Ising model on the edge-decorated honeycomb lattice, with J₁, J₂, J₃ and J₄

The infinite edge-decorated honeycomb lattice has sites (2,0), (0,2) of type A and (3,0), (1,1), (0,3) of type B, repeated with periods (2,2) and (−2,4), with metric R² = x² + xy + y². Each site has a spin σ = ±1, and H = Σ J σᵢσⱼ, counting each pair once, with couplings labelled by symmetry class.

class | R² | example | pairs per site
1 | 1 | (2,0) to (1,1), A–B | 6/5
2 | 3 | (3,0) to (1,1), B–B | 6/5
3 | 4 | (2,0) to (0,2), A–A | 3/5
4 | 7 | (0,2) to (3,0), A–B | 12/5

Bound the ground-state energy per site, E₀, for (J₁, J₂, J₃, J₄) = (5, 1, 1, −1), (6, 4, 2, −1), (−3, 1, 1, 3) and (10, 8, 7, 3).

With spatial averages C = ⟨σᵢσⱼ⟩, the energy per site is E = (6/5)J₁C₁ + (6/5)J₂C₂ + (3/5)J₃C₃ + (12/5)J₄C₄. An inequality that holds in every state of a small cluster can be averaged over all the cluster's symmetry images. That makes it a linear constraint on these moments in any configuration, periodic or not. Below, a, b, c, … are the values on a cluster's sites, in order, and brackets give the classes of their pairs. Each step adds a constraint that the last optimum violates, and minimizes E again. The steps were picked from a wider search, with the final certificate known.

For (5, 1, 1, −1), E = 6C₁ + (6/5)C₂ + (3/5)C₃ − (12/5)C₄. Term by term, E ≥ −51/5 at the moments (C₁, C₂, C₃, C₄) = (−1, −1, −1, 1).
On the triangle a (2,−1), b (3,0), c (0,2) [ab in class 2; ac, bc in 4], ⟨(a+b−c)²⟩ = 3 + 2C₂ − 4C₄ ≥ 1, as the sum is odd, so L₁ = 1 + C₂ − 2C₄ ≥ 0. It was −2 at the last optimum; now linear programming gives E ≥ −39/5 at (−1, −1, −1, 0).
On the straight row a (2,0), b (1,1), c (0,2) [ab, bc in 1; ac in 3], (a+b+c)² ≥ 1 gives L₂ = 1 + 2C₁ + C₃ ≥ 0. It was −2; now E ≥ −33/5 at (−1, −1, 1, 0).
On (2,0), (3,0), (1,1) [ab, ac in 1; bc in 2], (a+b+c)² ≥ 1 gives L₃ = 1 + 2C₁ + C₂ ≥ 0. It was −2, but (−1, 1, 1, 1) still reaches −33/5.
On (3,0), (1,1), (0,2) [bc in 1; ab in 2; ac in 4], (b+c−a)² ≥ 1 gives L₄ = 1 + C₁ − C₂ − C₄ ≥ 0. It was −2; now E ≥ −21/5 at (−1/2, 0, 0, 1/2).
The certificate is E + 21/5 = (3/5)L₁ + (3/5)L₂ + (9/5)L₃ + (6/5)L₄, in which no term is negative. From above, a search of periodic cells suggests σ = +1 only at (0,−2), (2,−1), (3,0), (−2,1), (7,1), (0,2), (1,4), (1,7), with periods (4,4), (−4,8) (20-site cell). Per cell 18 of 24, 12 of 24, 6 of 12 and 12 of 48 pairs are antiparallel, which matches the optimum, so E₀ = −21/5.
Relative to the ordering energy (a uniformly random configuration’s energy minus this one’s), 21/5, the gap went 143%, 86%, 57%, 57%, 0, and dropping one constraint reopens it to 19% (L₁), 14% (L₂), 57% (L₃) or 57% (L₄). For general couplings the multipliers are (6J₂ + 3J₃ − 3J₁ − 18J₄)/20 on L₁, 3J₃/5 on L₂, (9J₁ + 6J₂ − 9J₃ + 6J₄)/20 on L₃ and (3J₁ − 6J₂ − 3J₃ − 6J₄)/10 on L₄. Varying J₂ alone, the proof holds for −1 ≤ J₂ ≤ 3. Below −1 the structure is beaten by σ = +1 on type A and σ = −1 on type B, with moments (−1, 1, 1, −1). Above 3 it is beaten by σ = −1 only where 5x + y ≡ 0, 2, 3, 10 mod 12 (10-site cell), with moments (−1/3, −1/3, −1/3, 1/3).

For (6, 4, 2, −1), E = (36/5)C₁ + (24/5)C₂ + (6/5)C₃ − (12/5)C₄. With L₁ to L₄, E ≥ −6 at (0, −1, −1, 0).
On (2,−1), (3,0), (1,1) [all pairs in class 2], (a+b+c)² ≥ 1 gives L₅ = 1 + 3C₂ ≥ 0. It was −2; now E ≥ −26/5 at (−1/3, −1/3, −1/3, 1/3).
The certificate is E + 26/5 = (6/5)L₁ + (6/5)L₂ + (12/5)L₃ + (2/5)L₅. Take σ = −1 only where 5x + y ≡ 0, 2, 3, 10 mod 12 (10-site cell). Per cell 8 of 12, 8 of 12, 4 of 6 and 8 of 24 pairs are antiparallel, which matches the optimum, so E₀ = −26/5.
Relative to the ordering energy, 26/5, the gap went 15%, 0, and dropping one constraint reopens it to 31% (L₁), 15% (L₂), 62% (L₃) or 15% (L₅). As C₄ = 1/3 − (1/2)L₁ + (1/6)L₅, any configuration within ε of E₀ has 1/3 − (5/12)ε ≤ C₄ ≤ 1/3 + (5/12)ε.

For (−3, 1, 1, 3), E = −(18/5)C₁ + (6/5)C₂ + (3/5)C₃ + (36/5)C₄. With L₁ to L₅, E ≥ −59/5 at (1, −1/3, −1, −1).
On the sites of L₃, (b+c−a)² ≥ 1 gives L₆ = 1 − 2C₁ + C₂ ≥ 0. It was −4/3; now E ≥ −51/5 at (1, 1, −1, −1).
On the sites of L₂, (a−b+c)² ≥ 1 gives L₇ = 1 − 2C₁ + C₃ ≥ 0. It was −2; now E ≥ −9 at (1, 1, 1, −1).
On the sites of L₄, (a−b+c)² ≥ 1 gives L₈ = 1 − C₁ − C₂ + C₄ ≥ 0. It was −2, but (1/3, −1/3, −1/3, −1) still reaches −9.
On the sites of L₁, (a+b+c)² ≥ 1 gives L₉ = 1 + C₂ + 2C₄ ≥ 0. It was −4/3; now E ≥ −27/5 at (1/2, 0, 0, −1/2).
The certificate is E + 27/5 = (3/10)L₆ + (3/5)L₇ + (9/5)L₈ + (27/10)L₉. Take σ = +1 only at (0,−2), (1,−2), (1,1), (4,1), (−1,2), (0,2), (0,3), (3,3), with periods (4,4), (−4,8) (20-site cell). Per cell 6 of 24, 12 of 24, 6 of 12 and 36 of 48 pairs are antiparallel, which matches the optimum, so E₀ = −27/5.
Relative to the ordering energy, 27/5, the gap went 119%, 89%, 67%, 67%, 0, and dropping one constraint reopens it to 7.4% (L₆), 11% (L₇), 67% (L₈) or 67% (L₉). The simpler choice of σ = +1 on type A and σ = −1 on type B has moments (−1, 1, 1, −1), so the certificate's nonzero terms are L₆ = 4 and L₇ = 4, and it lies (3/10)·4 + (3/5)·4 = 18/5 above the lower bound.

For (10, 8, 7, 3), E = 12C₁ + (48/5)C₂ + (21/5)C₃ + (36/5)C₄. With L₁ to L₉, E ≥ −11 at (−1/3, −1/3, −1/3, −1/3).
On a (2,−1), b (2,0), c (3,0), d (1,1), e (0,2) [ab, bc, bd, de in 1; ac, ad, cd in 2; be in 3; ae, ce in 4], ⟨(a+b+c+d+e)²⟩ = 5 + 8C₁ + 6C₂ + 2C₃ + 4C₄ ≥ 1, so L₁₀ = 2 + 4C₁ + 3C₂ + C₃ + 2C₄ ≥ 0. It was −4/3; now E ≥ −39/5 at (0, 0, −1, −1/2).
On (2,0), (3,0), (0,2) [ab in 1; ac in 3; bc in 4], (a+b+c)² ≥ 1 gives L₁₁ = 1 + C₁ + C₃ + C₄ ≥ 0. It was −1/2; now E ≥ −113/15 at (1/9, −1/3, −7/9, −1/3).
The certificate is E + 113/15 = (8/15)L₅ + (1/5)L₉ + (13/5)L₁₀ + (8/5)L₁₁. Take σ = −1 only where 19x + 2y ≡ 0, 2, 4, 9, 14, 16, 21, 26, 28, 30, 33, 38, 39 mod 42 (35-site cell). Per cell 19 of 42, 28 of 42, 19 of 21 and 54 of 84 pairs are antiparallel, and the moments are (2/21, −1/3, −17/21, −2/7), so −113/15 ≤ E₀ ≤ −263/35. The gap, (1/5)·(2/21) = 2/105, comes from L₉ = 2/21. The search did not close it.
Relative to the ordering energy, 263/35, the gap went 46%, 3.8%, 0.25%, and dropping one constraint widens it to 3.8% (L₉), 46% (L₁₀) or 3.8% (L₁₁). Dropping just L₅ costs nothing. The simpler choice of σ = −1 only where x + 2y ≡ 0, 2 mod 6 (5-site cell) has moments (0, −1/3, −1, 0), so the certificate's nonzero term is L₉ = 2/3, and it lies (1/5)·(2/3) = 2/15 above the lower bound.

The searches whose results were kept took 0.5 s.